Certified correlations of the spin-(½, 1) XYZ chain

Each cell n ∈ ℤ has spins aₙ and bₙ of lengths ½ and 1 (ħ = 1), and

H = Σₙ [−aˣₙbˣₙ − bˣₙaˣₙ₊₁ − 0.25 (aʸₙbʸₙ + bʸₙaʸₙ₊₁) − 1.5 (aᶻₙbᶻₙ + bᶻₙaᶻₙ₊₁)].

Bound the mean of O = (bᶻₙ)², averaged over n, in every ground state, and then other correlations.

Bounds, including those on probabilities, are rounded outwards (lower ones down, upper ones up). Widths and probabilities come from the printed bounds.

The spectrum of O runs from 0 to 1. A matrix-product state of bond dimension χ = 16 has energy at most U = −1.55289 per cell. A ground state of H is a trial state for H + tΣₙO, so if that operator's energy is at least L(t), then t⟨O⟩ ≥ L(t) − U.

For t = 0.5, that operator is the sum of the translates of

K = −aˣ₂bˣ₂ − bˣ₁aˣ₂ − 0.25 aʸ₂bʸ₂ − 0.25 bʸ₁aʸ₂ − 1.5 aᶻ₂bᶻ₂ − 1.5 bᶻ₁aᶻ₂ + 0.25 (bᶻ₁)² + 0.25 (bᶻ₂)².

The sectors of K begin at −1.1033 for even parity under Π(−1)^(s − m) and −1.1033 for odd. So ⟨O⟩ ≥ (−1.104 + 1.55289)/0.5 ≥ 0.897.

For t = −2, take

K = −0.5 aˣ₁bˣ₁ − 0.5 aˣ₂bˣ₂ − bˣ₁aˣ₂ − 0.25 aʸ₂bʸ₂ − 0.25 bʸ₁aʸ₂ − 1.5 aᶻ₂bᶻ₂ − 1.5 bᶻ₁aᶻ₂ − 2.5 (bᶻ₁)² + 0.5 (bᶻ₂)².

The sectors of K begin at −3.533 for even parity and −3.533 for odd. So ⟨O⟩ ≤ (−3.533 + 1.55289)/(−2) ≤ 0.991.

Averaged over translations, any state's density matrix on the consecutive sites a₁, b₁, a₂, b₂, a₃, b₃ (written a₁…b₃) has equal marginals on its first and last four spins. Minimizing the energy over all such matrices, at round values of t picked with hindsight from the optimization below, gives:

t | L(t) | ⟨O⟩
−0.5 | −2.045 | ≤ 0.985
−0.2 | −1.7494 | ≤ 0.983
−0.1 | −1.6515 | ≤ 0.987
0.1 | −1.4564 | ≥ 0.964
0.2 | −1.3595 | ≥ 0.966
0.5 | −1.074 | ≥ 0.957

With t optimized for each side, and shown rounded, the interval closes as follows. Each row rests on separate certificates, which are not printed. Widths are fractions of the operator's spectral range.

best cluster tried of each length, by L(0) | L(0) | best t (lower, upper) | ⟨O⟩ | width | time
b₁a₂b₂ | −1.576 | 0.484, −3.7 | 0.899 to 0.996 | 9.7% | 0.05 s
a₁…b₂ | −1.569 | 0.45, −1.5 | 0.899 to 0.990 | 9.1% | 0.07 s
b₁…b₃ | −1.5562 | 0.29, −0.60 | 0.951 to 0.985 | 3.4% | 0.1 s
a₁…b₃ | −1.55375 | 0.19, −0.29 | 0.967 to 0.983 | 1.6% | 0.8 s

Without any U, a₁…b₃ allows 0 to 1; with U = −1.49999 (χ = 1), 0.864 to 1; with U = −1.55257 (χ = 2), 0.965 to 0.984.

The same method bounds other means. The last two columns, from the density matrix that gives L(0) and from the trial state, are uncertified.

operator | spectral range | proved on a₁…b₃ | width | at L(0) | trial state
aˣₙbˣₙ | 1 | 0.065 to 0.095 | 3.0% | 0.080 | 0.077
aʸₙbʸₙ | 1 | −0.078 to −0.054 | 2.4% | −0.066 | −0.065
aᶻₙbᶻₙ | 1 | 0.467 to 0.482 | 1.5% | 0.475 | 0.477
(bᶻₙ)² | 1 | 0.967 to 0.983 | 1.6% | 0.975 | 0.978
aˣₙaˣₙ₊₁ | 0.5 | 0.008 to 0.024 | 3.2% | 0.016 | 0.014
aᶻₙaᶻₙ₊₁ | 0.5 | 0.222 to 0.234 | 2.4% | 0.229 | 0.230
aʸₙaʸₙ₊₁ | 0.5 | −0.009 to 0.003 | 2.4% | −0.003 | −0.003
bˣₙbˣₙ₊₁ | 2 | 0.036 to 0.091 | 2.8% | 0.062 | 0.049
bᶻₙbᶻₙ₊₁ | 2 | 0.929 to 0.962 | 1.7% | 0.947 | 0.952

These averages over n have consequences. The term −0.25 aʸₙbʸₙ has a positive mean energy, at least 0.013. The spin bₙ has z component 0 with mean probability 1.7 to 3.3%. The sign of ⟨aʸₙaʸₙ₊₁⟩ stays open.